Density-matrix conditions for a seven-site cluster with 12 bonds in the Hubbard model

The seven sites have one orbital each, and the 12 bonds are 1–2–3–4–5–6, 1–3, 1–4, 2–5, 2–6, 2–7, 4–6 and 4–7. The Hamiltonian is H = −t Σ hᵢⱼ + Σ εᵢnᵢ + U Σ nᵢ↑nᵢ↓, where hᵢⱼ = Σσ (c†ᵢσ cⱼσ + h.c.) hops along a bond. Here t = 1 and U = 6, so energies are in units of t. The site energy εᵢ is 2 on sites 2 and 4, and 0 elsewhere.

We bound E₀, the lowest energy of this finite lattice model with five electrons and any spin, by minimizing ⟨H⟩ under conditions that every two-electron density matrix obeys. The dual solutions are verified in interval arithmetic.

Bounds are rounded outwards (lower ones down, upper ones up). Gaps, gains and their percentages come from the printed numbers.

The one-electron levels are −2.900, −1, −0.169, 1 (twice), 2 and 4.070, so five free electrons leave an open shell, with one in the orbital at −0.169. The best determinant found gives E₀ ≤ −4.189 and a Lanczos vector of spin 1/2 over 735 determinants gives E₀ ≤ −5.217, a correlation energy of 1.028.

Averaged over spin rotations and the 16 permutations of the sites that preserve H, the one- and two-electron density matrices have 114 distinct entries, which fix ⟨H⟩ and are tied by ⟨Σnᵢ⟩ = 5 and ⟨c†c(Σnᵢ − 5)⟩ = 0. Condition D asks for ⟨A†A⟩ ≥ 0 for every combination A of products cc, which gives blocks of 28 singlet and 21 triplet pairs. Alone, it lets all 10 electron pairs take the ground state of two electrons with the one-body terms divided by 4. That energy is at least −1.2419 for a singlet and −0.9751 for a triplet, so E₀ ≥ 10×(−1.2419) = −12.4190. This puts 4.47 electrons in one orbital.

Q does the same for c†c†, and G for c†c less a constant, with 49 charge and 49 spin operators. T1 and T2 ask for ⟨A†A + AA†⟩ ≥ 0 with A made of ccc or of c†cc, in which three-electron terms cancel; T2 has 343 spin-½ and 147 spin-3/2 operators. Symmetry splits the blocks further.

conditions | largest block | seconds | E₀ ≥ | gap/correlation energy
DQ | 10 | 0.06 | −6.154 | 91%
DG | 13 | 0.08 | −5.403 | 18%
DQG | 13 | 0.1 | −5.360 | 14%
DQG + T1 | 22 | 0.2 | −5.300 | 8.1%
DQG + T2 terms within a bond | 18 | 0.1 | −5.341 | 12%
DQG + T2 terms on any two sites | 33 | 0.2 | −5.330 | 11%
DQG + T1 + T2 | 69 | 0.8 | −5.241 | 2.3%
DQG at Sᶻ = ½, without the spin average | 25 | 0.3 | −5.293 | 7.4%

The optima found violate the missing conditions by these lowest eigenvalues, for A with a unit vector of coefficients over distinct products of spin orbitals.

optimum | Q (singlet, triplet) | G (charge, spin) | T1 (spin ½, 3/2) | T2 (spin ½, 3/2)
D | −1.4, −1.4 | −1.3, −6.7 | −1.4, −1.4 | −6.7, −6.7
DQ | imposed | −0.19, −0.24 | −0.11, −0.082 | −0.31, −0.28
DG | −0.042, ≥ 0 | imposed | −0.046, −0.0090 | −0.066, −0.035
DQG | imposed | imposed | −0.039, −0.0033 | −0.061, −0.038
DQG + T1 | imposed | imposed | imposed | −0.012, −0.022

A most violated T2 operator at the DQG optimum has 2%, 47% and 51% of its weight on one, two and three sites. Of the 0.119 that T1 and T2 gain together, T1 alone brings 50% and T2 within bonds 16%. Taking one block out of DQG lowers its unrounded bound by 0.842 for D's singlets, 0.180 for G's spin block, 0.043 for Q's singlets, 0.034 for G's charge block and 0.002 for D's triplets, and by under 0.001 for Q's triplets. Some of the uncertified optimal moments compare with the symmetry-averaged trial state's as follows.

moment | DQ | DQG | all five | trial state
⟨n₁⟩ | 0.840 | 0.841 | 0.848 | 0.850
⟨n₂⟩ | 0.375 | 0.353 | 0.333 | 0.327
⟨n₇⟩ | 0.889 | 0.931 | 0.940 | 0.944
⟨n₁↑n₁↓⟩ | 0.026 | 0.041 | 0.046 | 0.047
⟨n₂↑n₂↓⟩ | 0.001 | 0.007 | 0.010 | 0.011
⟨n₇↑n₇↓⟩ | 0.003 | 0.010 | 0.011 | 0.012
⟨h₁₂⟩ | 0.577 | 0.579 | 0.578 | 0.579
⟨h₁₃⟩ | 1.351 | 1.184 | 1.210 | 1.217
⟨h₂₇⟩ | 0.493 | 0.450 | 0.412 | 0.398
⟨S₁·S₂⟩ | −0.059 | −0.044 | −0.040 | −0.039
⟨S₁·S₃⟩ | −0.692 | −0.440 | −0.460 | −0.466
⟨S₂·S₇⟩ | −0.059 | −0.054 | −0.030 | −0.022
natural occupation 2 | 1.834 | 1.636 | 1.663 | 1.671
natural occupation 3 | 0.882 | 0.960 | 0.979 | 0.984
natural occupation 4 | 0.165 | 0.249 | 0.243 | 0.242

As U varies, the first three rungs give these lower bounds.

U | best determinant | trial spin | E₀ ≤ | DQ | DG | DQG | last gap/correlation energy
−4 | −12.299 | 1/2 | −12.876 | −40.609 | −14.130 | −14.116 | 215%
1 | −7.1404 | 1/2 | −7.2160 | −7.327 | −7.2244 | −7.2217 | 7.5%
2 | −6.327 | 1/2 | −6.616 | −6.920 | −6.645 | −6.638 | 7.6%
4 | −4.919 | 1/2 | −5.765 | −6.432 | −5.862 | −5.841 | 9.0%
8 | −3.764 | 1/2 | −4.846 | −5.979 | −5.123 | −5.057 | 20%
16 | −3.004 | 1/2 | −4.114 | −5.673 | −4.643 | −4.531 | 38%